Local energies for the quantum dimer model on a graph of eight sites and 13 bonds

The bonds ⟨ij⟩ are 1–2, 1–3, 2–3, 2–4, 3–4, 3–5, 3–6, 4–6, 5–6, 5–7, 5–8, 6–8, 7–8. The states are the coverings of all sites by disjoint bonds. Each way of re-pairing two dimers has amplitude −t, and adds v to the energy of the covering that allows it. Enclose the lowest eigenvalue E₀ for
  (a) t = 1; v = −3
  (b) t = 1; v = −4

Bounds are rounded outwards (lower ones down, upper ones up). Percentages come from the rounded numbers as printed.

(a) No off-diagonal element is positive, so by Perron–Frobenius some ground state is nonnegative and has every symmetry. The amplitudes are ψ₁ on [1–2 3–4 5–6 7–8], ψ₂ on [1–2 3–4 5–7 6–8], ψ₃ on [1–2 3–5 4–6 7–8], ψ₄ on [1–3 2–4 5–6 7–8], ψ₅ on [1–3 2–4 5–7 6–8]. On the amplitudes, H acts as
  (Hψ)₁ = −9ψ₁ − ψ₂ − ψ₃ − ψ₄
  (Hψ)₂ = −ψ₁ − 6ψ₂ − ψ₅
  (Hψ)₃ = −ψ₁ − 3ψ₃
  (Hψ)₄ = −ψ₁ − 6ψ₄ − ψ₅
  (Hψ)₅ = −ψ₂ − ψ₄ − 6ψ₅
The row sums are −12, −8, −4, −8, −8, so E₀ ≥ −12 (Gershgorin).

For any positive ψ, the lowest level is a weighted average of the entry-by-entry ratios Hψ/ψ, as the overlap of ψ with that nonnegative ground state shows. So the least ratio is a lower bound (Barta), while ⟨H⟩ is an upper bound. ψ = (3, 1, 1, 1, 1) gives Hψ = (−30, −10, −6, −10, −8), with ratios −10, −10, −6, −10, −8. The least gives E₀ ≥ −10, and ⟨H⟩ = (−90 − 10 − 6 − 10 − 8)/(9 + 1 + 1 + 1 + 1) = −124/13 ≤ −9.5384.

ψ = (16, 5, 3, 5, 3) gives Hψ = (−157, −49, −25, −49, −28), with ratios of about −9.81, −9.8, −8.33, −9.8, −9.33. The least gives E₀ ≥ −157/16 = −9.8125, and ⟨H⟩ = (−2512 − 245 − 75 − 245 − 84)/(256 + 25 + 9 + 25 + 9) = −3161/324 ≤ −9.7561.

ψ = (84, 26, 13, 26, 14) gives Hψ = (−821, −254, −123, −254, −136), with ratios of about −9.77, −9.77, −9.46, −9.77, −9.71. The least gives E₀ ≥ −821/84 ≥ −9.7739, and ⟨H⟩ = (−68964 − 6604 − 1599 − 6604 − 1904)/(7056 + 676 + 169 + 676 + 196) ≤ −9.7657.

Hence −9.7739 ≤ E₀ ≤ −9.7657, a gap of 1.1% of the trial energy's depth below the best unsymmetrized configuration (at −9). Numerically (uncertified) E₀ ≈ −9.76604, so the lower bound has 96% of the slack.

(b) Now
  (Hψ)₁ = −12ψ₁ − ψ₂ − ψ₃ − ψ₄
  (Hψ)₂ = −ψ₁ − 8ψ₂ − ψ₅
  (Hψ)₃ = −ψ₁ − 4ψ₃
  (Hψ)₄ = −ψ₁ − 8ψ₄ − ψ₅
  (Hψ)₅ = −ψ₂ − ψ₄ − 8ψ₅
The row sums are −15, −10, −5, −10, −10, so E₀ ≥ −15.

ψ = (6, 2, 1, 2, 1) gives Hψ = (−77, −23, −10, −23, −12), with ratios of about −12.83, −11.5, −10, −11.5, −12. The least gives E₀ ≥ −77/6 ≥ −12.8334, and ⟨H⟩ = (−462 − 46 − 10 − 46 − 12)/(36 + 4 + 1 + 4 + 1) = −288/23 ≤ −12.5217.

ψ = (8, 2, 1, 2, 1) gives Hψ = (−101, −25, −12, −25, −12), with ratios −12.625, −12.5, −12, −12.5, −12. The least gives E₀ ≥ −101/8 = −12.625, and ⟨H⟩ = (−808 − 50 − 12 − 50 − 12)/(64 + 4 + 1 + 4 + 1) = −466/37 ≤ −12.5945.

ψ = (83, 20, 10, 20, 9) gives Hψ = (−1046, −252, −123, −252, −112), with ratios of about −12.60, −12.6, −12.3, −12.6, −12.44. The least gives E₀ ≥ −1046/83 ≥ −12.6025, and ⟨H⟩ = (−86818 − 5040 − 1230 − 5040 − 1008)/(6889 + 400 + 100 + 400 + 81) ≤ −12.5966.

Hence −12.6025 ≤ E₀ ≤ −12.5966, a gap of 0.99% of the trial energy's depth below the best unsymmetrized configuration (at −12). Numerically E₀ ≈ −12.59688, so the lower bound has 95% of the slack.